The spin of six strongly repelling electrons on a seven-site cluster with 12 bonds

The seven sites have one orbital each, and the 12 bonds are 1–2–3–4–5–6, 1–4, 1–5, 1–7, 2–4, 2–6, 2–7 and 3–7. The Hamiltonian is H = −t Σ hᵢⱼ + U Σ nᵢ↑nᵢ↓, where hᵢⱼ = Σσ (c†ᵢσ cⱼσ + h.c.) hops along a bond. Here t = −1, so energies are in units of |t|.

This finite Hubbard model holds six electrons, and E(S) is its lowest energy with total spin S. Which spin does the ground state have at large U, and from which U on can that be proved?

Each U that suffices for the proof is rounded up, as are bounds marked ≤, and any U up to which a trial state wins is rounded down. Ratios and percentages come from the printed numbers.

The one-electron levels are −2.20953, −2, −0.80085, 0, 0.28488, 1.09187 and 3.63363. The fully polarized state fills the lowest six, for an energy of −3.6336 at any U. There is one hole, and the product of the matrix elements −t is positive around every loop, so Nagaoka's theorem puts that state among the lowest at U = ∞. Let T be the hopping, P project on states with no doubly occupied site, and Q = 1 − P. At U = ∞ only PTP is left.

S | multiplets in P | in Q | lowest of T | lowest of PTP
0 | 35 | 455 | −10.0208 | −3.1314
1 | 63 | 525 | −9.2199 | −3.4344
2 | 35 | 105 | −6.9350 | −3.5593
3 | 7 | 0 | −3.6336 | −3.6336

The septet wins at U = ∞, and since that state feels no repulsion, its energy E* ≈ −3.6336 is an upper bound at every U. For another spin, let γ be the height of PTP above E*, and κ the depth of T below E*, so that Q(H − E*)Q ≥ U − κ. With B = QTP, the Schur complement shows that this spin lies above E* once U > κ + ‖B(PTP − E*)⁻¹B†‖, and more crudely once U > κ + ‖B‖²/γ. For S = 2 the crude value is about 3.3014 + 16.20/0.0743. Keeping all of QHQ gives the exact U at which the spin passes E*. Each value is rounded up and verified (0.4 s in all), and covers every larger U.

S | κ | γ | ‖B‖² | U that suffices: crude | with the resolvent | with all of QHQ
0 | 6.3872 | 0.5022 | 25.09 | 56.4 | 33.6 | 26.4
1 | 5.5863 | 0.1992 | 22.79 | 120 | 40.5 | 33.8
2 | 3.3014 | 0.0743 | 16.20 | 222 | 59.3 | 55

So the ground state is a septet for every U ≥ 55. The crude test asks for 4.0 times that, and the resolvent for 1.08 times. Trial states show where full polarization fails. Moving the top electron to the lowest orbital with its spin reversed gains 3.3014, and costs U times the double occupancy Σ⟨nᵢ↑⟩⟨nᵢ↓⟩ = 2×0.794×0.093 + 0.728×0.323 + 2×0.687×0.007 + 0.524×0.245 + 0.785×0.232 ≈ 0.703. A Gutzwiller factor g on the doubly occupied amplitudes trades one for the other.

g | ⟨T⟩ − E* ≤ | double occupancy ≤ | beats E* for U <
1 | −3.3013 | 0.70306 | 4.69
0.7 | −3.1218 | 0.53708 | 5.81
0.5 | −2.6246 | 0.37183 | 7.05
0.3 | −1.5608 | 0.17566 | 8.88
0.2 | −0.7822 | 0.08652 | 9.04
0.1 | 0.1082 | 0.02313 | never

The best state with one reversed spin beats E* up to U = 54.9. The threshold for full polarization therefore lies between 54.9 and 55. The table's best Gutzwiller state gets to 16% of the latter. Uncertified values of E(S) − E*, for the spins that depend on U, are:

U | S = 0 | S = 1 | S = 2
2 | −4.106 | −3.571 | −2.094
5 | −2.169 | −1.761 | −1.069
10 | −0.901 | −0.672 | −0.468
20 | −0.171 | −0.150 | −0.162
50 | 0.246 | 0.066 | −0.008
100 | 0.376 | 0.133 | 0.035
200 | 0.440 | 0.166 | 0.055

Other electron numbers N < 7 go the same way.

N | E* | other S | κ | γ | ‖B‖² | U with the resolvent | with all of QHQ
2 | −4.2095 (S = 1) | 0 | 0.2096 | 0.3879 | 15.20 | 5.5 | 1.08
3 | −5.1088 (S = 1/2) | 3/2 | −0.0984 | 0.0984 | 0.00 | 0 | 0
4 | −5.6882 (S = 0) | 1 | 1.5317 | 0.3957 | 17.30 | 14.7 | 10.3
4 | the same | 2 | −0.6778 | 0.6778 | 0.00 | 0 | 0
5 | −4.9666 (S = 3/2) | 1/2 | 4.2533 | 0.0903 | 22.87 | 114 | 109
5 | the same | 5/2 | −0.2411 | 0.2411 | 0.00 | 0 | 0